Temple and Schur bounds for Ni₄ as a square with coupled diagonals

All 4 sites are Ni²⁺ (s = 1). H = Σ J Sᵢ·Sⱼ over 6 bonds (model values, cm⁻¹):
J = 24 on 3–4
J = 20 on 1–2, 2–3, 2–4
J = 18 on 1–3
J = 16 on 1–4
Bound E(S), the lowest energy of total spin S, and find the ground state's spin.

Bounds are rounded outwards (lower ones down, upper ones up), and the squared elements w and the terms of Schur's sum are rounded up. Errors and differences come from the printed numbers.

With S(…) summing spins, H is H₀ = 24 S₃·S₄ + 16 S₁·S(3,4) + 20 S(1,3,4)·S₂ plus V = 2 S₁·S₃. If S(3,4) and S(1,3,4) have spins a and b, H₀ has Kambe's levels ε = 4 a(a+1) − 2 b(b+1) + 10 S(S+1) − 84. Also 2 S₁·S₃ ≥ −2×1×(1 + 1) = −4.

By Weyl, a sector's nth level is at least its nth ε − 4; ρ is this bound for n = 2. Its first Kambe state has ⟨H⟩ = η ≥ E, where each bond of V adds J × projection factors × the dot product of the groups it joins. V's squared elements w to other states follow from 6j symbols, and only nonzero ones are listed. Temple gives E ≥ η − Σw/(ρ − η) if η < ρ. The Schur complement gives E ≥ L if L < ρ and Σ w/(ε − 4 − L) ≤ η − L.

S = 0, 3 multiplets: (a, b) = (0, 1) at ε = −88, (1, 1) at −80, (2, 1) at −64.
  η = −88 + 0 = −88, and ρ = −84.
  To (1, 1) at −80: w = 2²×4/3 < 5.334
  Temple: E ≥ −88 − 5.334/4 ≥ −89.334.
  Schur: L = −89.056 works, as 5.334/5.056 ≤ 1.055 ≤ 1.056.

S = 1, 6 multiplets: (a, b) = (0, 1) at ε = −68, (1, 2) at −68, (1, 1) at −60, (1, 0) at −56, …
  η = −68 + 0 = −68. The lowest ε is degenerate, so Weyl's E ≥ −72 stands.

Diagonalization certifies −88.69966 ≤ E(0) ≤ −88.69965. Errors from that upper end, relative to η − E ≈ −88 + 88.69965 = 0.69965, with Schur and Ritz keeping the lowest Kambe states exactly:
  Weyl: ≥ −92 (472%)
  Temple: ≥ −89.334 (91%)
  1 state: ≥ −89.056 (51%), ≤ −88 (100%)
  2 states: ≥ −88.69997 (0.046%), ≤ −88.6932 (0.92%)

For other spins Weyl gives E(2) ≥ −32 from (0, 1), E(3) ≥ 28 from (1, 2), E(4) ≥ 112 from (2, 3). So S = 0 is lowest, by between −72 + 88.69965 = 16.69965 and −68 + 88.69966 = 20.69966 cm⁻¹.